The spin of six strongly repelling electrons on a seven-site cluster with 14 bonds

The seven sites have one orbital each, and the 14 bonds are 1–2–…–7, 1–3, 1–4, 1–5, 1–6, 1–7, 2–7, 3–6 and 4–7. The Hamiltonian is H = −t Σ hᵢⱼ + U Σ nᵢ↑nᵢ↓, where hᵢⱼ = Σσ (c†ᵢσ cⱼσ + h.c.) hops along a bond. Here t = −1, so energies are in units of |t|.

This finite Hubbard model holds six electrons, and E(S) is its lowest energy with total spin S. Which spin does the ground state have at large U, and from which U on can that be proved?

Each U that suffices for the proof is rounded up, as are bounds marked ≤, and any U up to which a trial state wins is rounded down. Ratios and percentages come from the printed numbers.

The one-electron levels are −2.73205, −1.52543, −0.63090, 0 (twice), 0.73205 and 4.15633. The fully polarized state fills the lowest six, for an energy of −4.1563 at any U. There is one hole, and the product of the matrix elements −t is positive around every loop, so Nagaoka's theorem puts that state among the lowest at U = ∞. Let T be the hopping, P project on states with no doubly occupied site, and Q = 1 − P. At U = ∞ only PTP is left.

S | multiplets in P | in Q | lowest of T | lowest of PTP
0 | 35 | 455 | −9.7768 | −3.2806
1 | 63 | 525 | −9.1459 | −3.6166
2 | 35 | 105 | −7.6204 | −3.9506
3 | 7 | 0 | −4.1563 | −4.1563

The septet wins at U = ∞, and since that state feels no repulsion, its energy E* ≈ −4.1563 is an upper bound at every U. For another spin, let γ be the height of PTP above E*, and κ the depth of T below E*, so that Q(H − E*)Q ≥ U − κ. With B = QTP, the Schur complement shows that this spin lies above E* once U > κ + ‖B(PTP − E*)⁻¹B†‖, and more crudely once U > κ + ‖B‖²/γ. For S = 2 the crude value is about 3.4641 + 19.15/0.2057. Keeping all of QHQ gives the exact U at which the spin passes E*. Each value is rounded up and verified (0.3 s in all), and covers every larger U.

S | κ | γ | ‖B‖² | U that suffices: crude | with the resolvent | with all of QHQ
0 | 5.6205 | 0.8757 | 29.91 | 39.8 | 21.1 | 13.7
1 | 4.9896 | 0.5397 | 26.41 | 54.0 | 24.8 | 18.4
2 | 3.4641 | 0.2057 | 19.15 | 96.6 | 27.3 | 22.4

So the ground state is a septet for every U ≥ 22.4. The crude test asks for 4.3 times that, and the resolvent for 1.22 times. Trial states show where full polarization fails. Moving the top electron to the lowest orbital with its spin reversed gains 3.4641, and costs U times the double occupancy Σ⟨nᵢ↑⟩⟨nᵢ↓⟩ = 2×0.514×0.106 + 4×0.807×0.197 ≈ 0.745. A Gutzwiller factor g on the doubly occupied amplitudes trades one for the other.

g | ⟨T⟩ − E* ≤ | double occupancy ≤ | beats E* for U <
1 | −3.4641 | 0.74500 | 4.64
0.7 | −3.2826 | 0.58874 | 5.57
0.5 | −2.7559 | 0.42210 | 6.52
0.3 | −1.5623 | 0.20820 | 7.50
0.2 | −0.6552 | 0.10464 | 6.26
0.1 | 0.3936 | 0.02839 | never

The best state with one reversed spin beats E* up to U = 22.3. The threshold for full polarization therefore lies between 22.3 and 22.4. The table's best Gutzwiller state gets to 33% of the latter. Uncertified values of E(S) − E*, for the spins that depend on U, are:

U | S = 0 | S = 1 | S = 2
1 | −4.286 | −3.853 | −2.758
2 | −3.210 | −2.899 | −2.144
5 | −1.334 | −1.237 | −0.960
10 | −0.328 | −0.430 | −0.296
20 | 0.282 | 0.044 | −0.023
50 | 0.636 | 0.340 | 0.113
100 | 0.756 | 0.440 | 0.159

Other electron numbers N < 7 go the same way.

N | E* | other S | κ | γ | ‖B‖² | U with the resolvent | with all of QHQ
2 | −4.4367 (S = 0) | 1 | −0.1792 | 0.1792 | 0.00 | 0 | 0
3 | −5.7641 (S = 1/2) | 3/2 | −0.8757 | 0.8757 | 0.00 | 0 | 0
4 | −5.7943 (S = 1) | 0 | 2.7207 | 0.2969 | 23.90 | 31.8 | 26
4 | the same | 2 | −0.9059 | 0.9059 | 0.00 | 0 | 0
5 | −4.9977 (S = 3/2) | 1/2 | 4.1482 | 0.1362 | 25.59 | 63.3 | 57.3
5 | the same | 5/2 | −0.1093 | 0.1093 | 0.00 | 0 | 0